Sturmian bounds for H₉⁸⁺ as a piece of the square lattice

Nuclei 1–9, each of charge 1, are fixed in the xy plane at (0,0), (1,0), (1,1), (2,1), (2,2), (2,3), (3,0), (3,1) and (4,0). An electron in ℝ³, at distances r₁, …, r₉ from them, has H = −½Δ − 1/r₁ − … − 1/r₉ in atomic units. We enclose its ground energy E.

Bounds are rounded outwards (lower ones down, upper ones up), and the ratios Mv/v up for E's lower bound and down for its upper one. Gaps and percentages of −E come from the printed bounds.

The point group C₂v makes the sites within {1,9}, {2,7} and {3,8} equivalent. The table gives the distances Rᵢⱼ, the potential of the other charges Zⱼ, and ⟨H⟩ (rounded up) in each nucleus's own 1s orbital. Distances, overlaps and matrices are shown rounded, but used unrounded.
site | to 1,9 | to 2,7 | to 3,8 | to 4 | to 5 | to 6 | Σ Zⱼ/Rᵢⱼ | 1s energy
1 | 4 | 1, 3 | 1.41, 3.16 | 2.24 | 2.83 | 3.61 | 3.68 | −3.78
2 | 1, 3 | 2 | 1, 2.24 | 1.41 | 2.24 | 3.16 | 4.75 | −4.54
3 | 1.41, 3.16 | 1, 2.24 | 2 | 1 | 1.41 | 2.24 | 5.12 | −4.81
4 | 2.24 (×2) | 1.41 (×2) | 1 (×2) | – | 1 | 2 | 5.81 | −5.23
5 | 2.83 (×2) | 2.24 (×2) | 1.41 (×2) | 1 | – | 1 | 5.02 | −4.73
6 | 3.61 (×2) | 3.16 (×2) | 2.24 (×2) | 2 | 1 | – | 3.58 | −3.74
Site 4 gives E ≤ −5.23, and merging all 9 units of charge gives E ≥ −40.5.

In the inner product of −½Δ + k²/2, k/rᵢ = Σₙ Pᵢₙ/n, where Pᵢₙ projects on the n² Sturmians of shell n about site i (hydrogen orbitals, all with exponent k). So H ≥ −k²/2 exactly when K = Σ ZᵢPᵢₙ/n is at most k (Birman–Schwinger). Past shell N, replacing 1/n by 1/(N+1) raises K and gives a lower bound on E, while replacing it by 0 gives an upper bound. As Σₙ Pᵢₙ = 1, either leaves a finite matrix.

For N = 1, K ≤ 4.5 + ½Σ ZᵢPᵢ₁, and that sum's nonzero eigenvalues are those of Mᵢⱼ = S(Rᵢⱼ)Zⱼ, with the overlap S(R) = (1+kR)e^(−kR). For a positive v, the top one lies between the least and greatest (Mv)ᵢ/vᵢ (Collatz–Wielandt). At k = 5.1, S(1) = 0.037, S(1.41) = 0.0061 and the rest are under 0.0005. Here are M, with its columns summed over equivalent sites, and a v:
M | 1,9 | 2,7 | 3,8 | 4 | 5 | 6 | v | Mv/v
1 | 1.000 | 0.037 | 0.006 | <0.001 | <0.001 | <0.001 | 1 | 1.044
2 | 0.037 | 1.000 | 0.037 | 0.006 | <0.001 | <0.001 | 1 | 1.082
3 | 0.006 | 0.037 | 1.000 | 0.037 | 0.006 | <0.001 | 1 | 1.088
4 | <0.001 | 0.012 | 0.074 | 1 | 0.037 | <0.001 | 1 | 1.125
5 | <0.001 | <0.001 | 0.012 | 0.037 | 1 | 0.037 | 1 | 1.087
6 | <0.001 | <0.001 | <0.001 | <0.001 | 0.037 | 1 | 1 | 1.038
So K ≤ 4.5 + 1.125/2 ≤ 5.1, and E ≥ −13.005.
For the upper bound, K ≥ Σ ZᵢPᵢ₁. At k = 2.15, S(1) = 0.367, S(1.41) = 0.193, S(2) = 0.072, S(2.24) = 0.047, S(2.83) = 0.016, S(3) = 0.012, S(3.16) = 0.0087, S(3.61) = 0.0038 and S(4) = 0.0018. Here are M, with its columns summed over equivalent sites, and a v:
M | 1,9 | 2,7 | 3,8 | 4 | 5 | 6 | v | Mv/v
1 | 1.002 | 0.379 | 0.202 | 0.047 | 0.016 | 0.004 | 7 | 2.248
2 | 0.379 | 1.072 | 0.414 | 0.193 | 0.047 | 0.009 | 12 | 2.177
3 | 0.202 | 0.414 | 1.072 | 0.367 | 0.193 | 0.047 | 15 | 2.164
4 | 0.095 | 0.386 | 0.734 | 1 | 0.367 | 0.072 | 19 | 2.155
5 | 0.032 | 0.095 | 0.386 | 0.367 | 1 | 0.367 | 14 | 2.192
6 | 0.008 | 0.017 | 0.095 | 0.072 | 0.367 | 1 | 7 | 2.169
So K reaches 2.155 ≥ 2.15, and E ≤ −2.31125.

More shells, with k tuned, give these bounds in interval arithmetic. Only functions invariant under C₂v are needed, as the ground state is positive.
N | functions | tail 9/(N+1) | lower | upper | gap/(−E) | time
1 | 6 | 9/2 | −12.8 | −2.3 | 175% | 50 ms
2 | 21 | 3 | −7.70 | −3.59 | 69% | 50 ms
3 | 51 | 9/4 | −6.50 | −4.61 | 32% | 40 ms
4 | 99 | 9/5 | −6.16 | −5.30 | 14% | 50 ms
6 | 270 | 9/7 | −6.03 | −5.89 | 2.3% | 0.1 s
8 | 570 | 1 | −6.011 | −5.979 | 0.53% | 0.4 s
12 | 1701 | 9/13 | −6.0043 | −5.9968 | 0.13% | 4.9 s
From N = 8 to 12 the gap falls like N^−3.6. The upper bound passes site 4's −5.23 by N = 4. An uncertified Ritz calculation in 423 Gaussians gives −6.0014.

A cut only misprices the weight beyond it. Here, uncertified, are the N = 12 trial state's weights ⟨Pᵢₙ⟩ in percent, the Gaussians' ⟨1/rᵢ⟩ = −∂E/∂Zᵢ, and the same derivative of the N = 2 lower bound.
site | n=1 | 2 | 3 | 4 | 5 | 6 | 7 | n>7 | ⟨1/rᵢ⟩ | at N=2
1 | 0.6 | 3.5 | 11.6 | 22.1 | 26.5 | 20.5 | 9.1 | 6.1 | 0.471 | 1.12
2 | 6.2 | 17.3 | 29.7 | 28.2 | 13.3 | 3.0 | 0.9 | 1.4 | 0.742 | 1.30
3 | 16.2 | 30.6 | 30.7 | 15.8 | 4.2 | 1.3 | 0.5 | 0.7 | 0.987 | 1.53
4 | 43.7 | 39.2 | 13.6 | 2.4 | 0.6 | 0.2 | 0.1 | 0.2 | 1.45 | 1.98
5 | 13.4 | 29.2 | 34.8 | 17.1 | 3.4 | 1.0 | 0.4 | 0.7 | 0.945 | 1.45
6 | 0.7 | 4.1 | 14.6 | 28.1 | 29.6 | 15.5 | 3.9 | 3.5 | 0.506 | 1.10
So ⟨−½Δ⟩ ≈ −6.001 + 2×0.471 + 2×0.742 + 2×0.987 + 1.45 + 0.945 + 0.506 ≈ 1.3. Cutting only some sites from 8 shells to 2 drops the lower bound from −6.011 to −6.582 for {1,9} (9.5% of −E), −6.268 for {2,7} (4.3%), −6.254 for {6} (4.1%), −6.127 for {3,8} (1.9%), −6.068 for {5} (0.95%) and −6.021 for {4} (0.17%).

Multiplying every length by t, at N = 8, with the nuclear repulsion U ≥ 20.76/t:
t | E | gap/(−E) | E + U at least
0.25 | [−16.029, −16.016] | 0.081% | 67.0
0.5 | [−10.112, −10.095] | 0.17% | 31.4
0.75 | [−7.501, −7.478] | 0.31% | 20.1
1 | [−6.011, −5.979] | 0.54% | 14.7
1.25 | [−5.041, −5.000] | 0.82% | 11.5
1.5 | [−4.359, −4.302] | 1.3% | 9.48
2 | [−3.47, −3.35] | 3.6% | 6.91
E rises with t (Lieb–Simon), so each row's lower bound holds out to the next, starting from −40.5 at t = 0. That keeps E + U above hydrogen's −0.5 for all t ≤ 2.